Heat-bath dynamics of the Blume–Emery–Griffiths chain

Each site of an infinite chain has a spin +, 0 or −. There may be no bond +− or −+. A configuration's weight has a factor 2 for each bond ++ or −− and 2 for each spin 0. At rate 1 each site is redrawn given all the others. Bound the generator's gap Δ in equilibrium.

All bounds are rounded outwards (lower ones down, upper ones up). The percentage width comes from the printed bounds, as does the percentage after “at least”, which is rounded down.

Minus the generator is H = Σhᵢ, with projectors hᵢ = 1 − (conditional average over site i). In each context, with a dot for that site, the odds of +:0:− are
2:1:0 in +·+
1:1:0 in +·0 0·+
1:2:1 in 0·0
0:1:1 in 0·− −·0
0:1:2 in −·−
Elsewhere its value is forced.
The moves connect all fillings of 2 or more sites, so only constants are invariant.

Path coupling gives Δ ≥ κ if a one-site difference between two copies always heals faster, by κ, than it spreads. The same update rule extends to forbidden configurations, so the copies may pass through those. The difference heals at rate 1, and spreads at the total variation by which it shifts a neighbour's law. When the site beyond is +, 0, −, that is:
difference | either side | worst total
+/0 | 1/6, 1/4, 1/2 | 1
+/− | 2/3, 1/2, 2/3 | 4/3
0/− | 1/2, 1/4, 1/6 | 1
So κ = 1 − 4/3 = −1/3, which fails.

On 2 free sites (in parentheses) between fixed ones, the nonzero blocks of H are
+(++,+0,0+,00)+ (and 1 more with this spectrum): [[4,−2,−2,0], [−4,7,0,−3], [−4,0,7,−3], [0,−3,−3,6]]/6, eigenvalues 0, 5/6, 7/6, 2
+(++,+0,0+,00,0−)0 (and 3 more with this spectrum): [[10,−6,−4,0,0], [−6,12,0,−6,0], [−8,0,17,−6,−3], [0,−6,−3,12,−3], [0,0,−3,−6,9]]/12, characteristic polynomial x(x − 1)(x − 2)(6x² − 12x + 5), eigenvalues 0, (6 − √6)/6, 1, (6 + √6)/6, 2
+(+0,00,0−)− (and 1 more with this spectrum): [[1,−1,0], [−1,2,−1], [0,−1,1]]/2, eigenvalues 0, 1/2, 3/2
0(++,+0,0+,00,0−,−0,−−)0: [[4,−2,−2,0,0,0,0], [−2,5,0,−2,0,−1,0], [−2,0,5,−2,−1,0,0], [0,−1,−1,4,−1,−1,0], [0,0,−1,−2,5,0,−2], [0,−1,0,−2,0,5,−2], [0,0,0,0,−2,−2,4]]/4, eigenvalues 0, 1/2, 1 (×2), 3/2, 2 (×2)

A short certificate, checked exactly, is M = 0.5{h₁,h₂} + 0.5{h₂,h₃} + {h₁,h₃} + ΣᵢΣ_P aᵢ(P) Pᵢ ≥ 0, where h = ΣP, with one projector P for each context:
context | a₁, a₂, a₃ | 1 − Σa
+·+, −·− | 0.03, 0.8, 0.03 | 0.14
+·0, −·0 | 0.27, 0.55, 0.04 | 0.14
0·+, 0·− | 0.05, 0.55, 0.26 | 0.14
0·0 | 0.3, 0.27, 0.29 | 0.14
The anticommutators have total weight 1 at each distance up to 2, as in H², and farther terms commute and have products ≥ 0. So the translates of M add up to at most H² − 0.14H, and Δ ≥ 0.14.

The transfer matrix on +, 0, − is [[2,2,0], [1,2,1], [0,2,2]]. From x(x − 2)(x − 4) = 0 its top eigenvalue is 4, with left vector (1, 2, 1) and right (1, 1, 1). So P(++) = 1/8, P(+0) = 1/8, P(0+) = 1/8, P(00) = 1/4, P(0−) = 1/8, P(−0) = 1/8, P(−−) = 1/8.

Upper bounds. A test function Σₓe^(ikx)uₓ gives Δ ≤ f/S, its Dirichlet form over its variance, per site. Below, [w] is 1 where the string w occurs and 0 elsewhere. For u = spin at k = 0, f sums probability × rate × |change|² over one direction of each move that contributes: +(0→+)+ 1/32 × 2/3 × 1; +(0→+)0 1/16 × 1/2 × 1; 0(0→+)+ 1/16 × 1/2 × 1; 0(0→+)0 1/8 × 1/4 × 1; 0(−→+)0 1/16 × 1/4 × 4; 0(−→0) 1/8 × 1/2 × 1; −(−→0)0 1/16 × 1/2 × 1; −(−→0)− 1/16 × 1/3 × 1. S is the Fourier sum of the covariances at all distances. The best few distinct bounds from each length of string, with k the best multiple of π/2 or π/3 for each u:
u | mean | covariance at distance 0, 1, … | k | S | f | Δ ≤
spin | 0 | 1/2, 1/4, 1/8 | 0 | 3/2 | 7/24 | 7/36
[+] | 1/4 | 3/16, 1/16, 1/32 | 0 | 7/16 | 25/192 | 25/84
[0] | 1/2 | 1/4, 0, 0 | 0 | 1/4 | 11/48 | 11/12
[+] − [0] | −1/4 | 11/16, 1/16, 1/32 | 0 | 15/16 | 113/192 | 113/180
[++] | 1/8 | 7/64, 3/64, 1/64 | 0 | 17/64 | 7/48 | 28/51
[+0] | 1/8 | 7/64, −1/64, 0 | 0 | 5/64 | 13/192 | 13/15
[+++] | 1/16 | 15/256, 7/256, 3/256 | 0 | 39/256 | 1/8 | 32/39
[++0] | 1/16 | 15/256, −1/256, −1/256 | 0 | 11/256 | 1/24 | 32/33
Optimizing u on 2, 3, 4, 5, 6 sites (4, 10, 24, 58, 140 parameters, 0.09 s) gives Δ ≤ 0.1935, 0.1893, 0.1889, 0.1889, 0.1889 at k = 0.

Lower bounds. Let εₘ be the least nonzero level of m consecutive terms with the worst fixed boundary. Terms more than 1 apart commute, so their products are ≥ 0, and ‖h‖ ≤ 1. Squaring the block and adding its translates, as Knabe did, then gives Δ ≥ (mεₘ − 1)/(m − 1). Gosset and Mozgunov's weights j(m + 1 − j) on the terms give (28/27)(ε₆ − 3/28) at m = 6. More flexibly, a semidefinite program makes Σᵢⱼhᵢhⱼ/(m − |i − j|) − γΣhᵢ/m + Y⊗1 − 1⊗Y ≥ 0 on the block, where Y acts on the excited states of m − 1 terms, within each class of strings that they connect. Over all translates Y cancels and only distant products are missing, so H² ≥ γH and Δ ≥ γ.
m | largest matrix | εₘ ≥ | that boundary | Knabe | Gosset–Mozgunov | unknowns in Y | γ | seconds
2 | 7 | 1/2 | +…− | none | none | 9 | none | 0.02
3 | 17 | 0.3587 | 0…0 | 0.0380 | 0.0815 | 79 | 0.152 | 0.05
4 | 41 | 0.2986 | 0…0 | 0.0648 | 0.117 | 528 | 0.1827 | 0.2
5 | 99 | 0.2666 | 0…0 | 0.0832 | 0.135 | 3244 | 0.1876 | 6
6 | 239 | 0.2472 | 0…0 | 0.0966 | 0.145 | – | not run | 0.1

What mattered at m = 4. Each version of that inequality is limited by a worst block state (uncertified), whose products at distance 0, 1, … add up to about the best γ, in units of its energy. With Y = 0 it has 15, 35, 35, 15% of its energy on successive terms, whereas Y forces equal shares.
version | % of its energy in the leading contexts | products by distance | γ
Y = 0 | 0·0: 54.1, +·0: 9.4, 0·+: 9.4, 0·−: 9.4, the rest: 17.7 | 1.0000, −0.9447, 0.0172, 0.0005 | 0.0729
no products beyond distance 1 | 0·0: 52, +·0: 10, 0·+: 10, 0·−: 10, the rest: 18 | 1.000, −0.883 | 0.116
full | 0·0: 47.9, +·0: 10.5, 0·+: 10.5, 0·−: 10.5, the rest: 20.6 | 1.000, −0.828, 0.010, 0.0003 | 0.1827

So 0.1876 ≤ Δ ≤ 0.1889, a width of 0.69% of the upper bound. The level ε₆ exceeds Δ by at least 30%.